⁹²Mo in the f5/2–p3/2–p1/2–g9/2 shell model with a contact force

⁹²Mo is modelled as 14 protons outside an inert ⁷⁸Ni core, in the finite basis of the orbits 0f5/2, 1p3/2, 1p1/2 and 0g9/2 at ε = 0, 1.1, 2.5 and 4 MeV. They interact only through the contact force −C b³ δ(r₁ − r₂), for oscillator orbitals of length b, with C = 80 MeV. Bound the ground-state energy E, the lowest of 24,426 levels.

Bounds are rounded outwards (lower ones down, upper ones up). Gaps come from the printed numbers, and each set of other percentages is rounded to sum to 100%, counting any unlisted rest.

Some diagonal elements of the interaction V, in MeV:
p3/2–p3/2, J = 0, 2: −2.88, −0.58
p3/2–p1/2, J = 1, 2: 0, −1.15
p3/2–g9/2, J = 3…6: −0.97, 0, −0.31, 0
p1/2–p1/2, J = 0: −1.44
p1/2–g9/2, J = 4, 5: 0, −0.46
g9/2–g9/2, J = 0, 2, 4, 6, 8: −3.83, −0.93, −0.48, −0.29, −0.15
Between J = 0 pairs in f5/2, p3/2, p1/2, g9/2, V ≈ [−2.92, −1.34, −0.95, −3.14; −1.34, −2.88, −2.04, −1.61; −0.95, −2.04, −1.44, −1.14; −3.14, −1.61, −1.14, −3.83].

Average over all determinants of (f5/2)⁶ (p3/2)⁴ (p1/2)² (g9/2)². Pair counts times means of the unrounded V are 15·(−0.5837) for f5/2–f5/2, 24·(−0.2738) for f5/2–p3/2, 12·(−0.2738) for f5/2–p1/2, 12·(−0.4053) for f5/2–g9/2, 6·(−0.9603) for p3/2–p3/2, 8·(−0.7203) for p3/2–p1/2, 8·(−0.2546) for p3/2–g9/2, 1·(−1.4405) for p1/2–p1/2, 4·(−0.2546) for p1/2–g9/2 and 1·(−0.4254) for g9/2–g9/2. With Σε = 17.4, this centroid gives E ≤ −22.52.

H is the sum over 91 pairs of V + (ε₁ + ε₂)/13, whose lowest eigenvalues are at least −7.920 (J = 0⁺), −2.388 (J = 2⁺), −2.383 (J = 0⁺), −1.005 (J = 2⁺), −0.957 (J = 4⁺) and −0.883 (J = 7⁻). So E ≥ 91·(−7.920) ≥ −720.72. By Yang's bound one pair state holds at most 14·10/(2·22) = 35/11 pairs, so filling the multiplets gives E ≥ (35/11)·(−7.920) + (175/11)·(−2.388) + (35/11)·(−2.383) + (175/11)·(−1.005) + (315/11)·(−0.957) + (266/11)·(−0.883) ≥ −135.52.

Minimizing ⟨H⟩ over two-body density matrices that obey necessary conditions gives a lower bound. Coupled to good angular momentum, the matrix has 65 entries. D, Q and G require ⟨O†O⟩ ≥ 0 for O = aa, a†a† and a†a, and T1 and T2 require ⟨O†O + OO†⟩ ≥ 0 for a†a†a† and a†a†a, in blocks labelled by the rank and parity of O. Where a row's optimum clearly violates a block not yet imposed, one is named.
conditions | blocks, largest size | E ≥ | gap | violated eigenvalue | time
D | 13, 6 | −720.688 | 7932% | G(1⁺): −8.9 | 20 ms
DQ | 26, 6 | −223.303 | 2210% | G(1⁺): −2.3 | 30 ms
DG | 29, 9 | −32.645 | 16% | Q(0⁺): −0.38 | 60 ms
DQG | 42, 9 | −31.714 | 5.8% | T2(11/2⁺): −0.037 | 60 ms
+T1 | 63, 16 | −31.714 | 5.8% | T2(11/2⁺): −0.037 | 0.1 s
+T2 | 88, 50 | −31.255 | 0.49% | – | 1 s
From above, Hartree–Fock (0.1 s) gives −23.485, seniority 0 (20 states, 10 ms) gives −31.169 and diagonalization in the better parity sector (12,240 states, 0.9 s) gives −31.212. So −31.255 ≤ E ≤ −31.212 MeV, with the lower bound from the +T2 row, whose own certificate isn't printed. Gaps to that upper bound are shares of 8.692 MeV, the trial state's gain below the centroid.

In the trial state, the DQG certificate's squares make up its gap of 0.502 MeV (Q 67%, G 33%). Of its 16 G blocks, these matter most. Listed, from unrounded values, are the lowest eigenvalue at the DQ optimum, the MeV lost if the block is dropped, its squares' value in the trial state, and the main transitions in its leading square.
block | eigenvalue | loss | value | transitions
(1⁺) | −2.33 | 6.0 | 0.01 | 35% g9/2→g9/2, 21% p3/2→p3/2, 11% p3/2→f5/2
(3⁺) | −2.29 | 0.37 | 0.01 | 81% g9/2→g9/2, 11% p3/2→p3/2
(2⁻) | −2.14 | 0.16 | 0.04 | 85% g9/2→f5/2, 15% f5/2→g9/2
(3⁻) | −2.20 | 0.077 | 0.03 | 55% g9/2→p3/2, 30% g9/2→f5/2, 10% p3/2→g9/2
(4⁻) | −2.31 | 0.052 | 0.04 | 48% g9/2→f5/2, 31% g9/2→p1/2, 8% p1/2→g9/2
(5⁻) | −2.31 | 0.049 | 0.01 | 40% g9/2→f5/2, 23% g9/2→p1/2, 21% g9/2→p3/2
(6⁻) | −2.20 | 0.0070 | 0.03 | 83% g9/2→f5/2, 12% g9/2→p3/2, 4% f5/2→g9/2

The orbits' occupations (uncertified), and the number of pairs in the fullest J = 0 state, with I the total spin:
optimum | f5/2 | p3/2 | p1/2 | g9/2 | pairs | ⟨I²⟩
DQ | 4.00 | 2.59 | 1.22 | 6.19 | 28.27 | −706.2
DQG | 5.32 | 3.50 | 1.59 | 3.60 | 2.47 | 0.0
+T1 | 5.32 | 3.50 | 1.59 | 3.60 | 2.47 | 0.0
+T2 | 5.30 | 3.47 | 1.55 | 3.68 | 2.51 | 0.1
Hartree–Fock | 6.00 | 4.00 | 2.00 | 2.00 | 1.00 | 9.0
seniority 0 | 5.28 | 3.45 | 1.53 | 3.74 | 2.55 | 0
diagonalization | 5.29 | 3.46 | 1.54 | 3.70 | 2.53 | 0

The lowest level of each of these spins, with the same H, has these two lower bounds and upper bound:
I | DQG | +T2 | E ≤
0 | −31.72 | −31.25 | −31.21
2 | −31.56 | −31.00 | −26.10
4 | −31.16 | −30.27 | −25.42
6 | −30.52 | −29.05 | −25.17
8 | −29.63 | −27.34 | −25.04
10 | −28.48 | −25.13 | −19.67
Above the I = 0 level, I = 2 lies at 0.21 to 5.15, I = 4 lies at 0.94 to 5.83 and I = 6 lies at 2.16 to 6.08 MeV, and I = 8 and 10 lie above it too.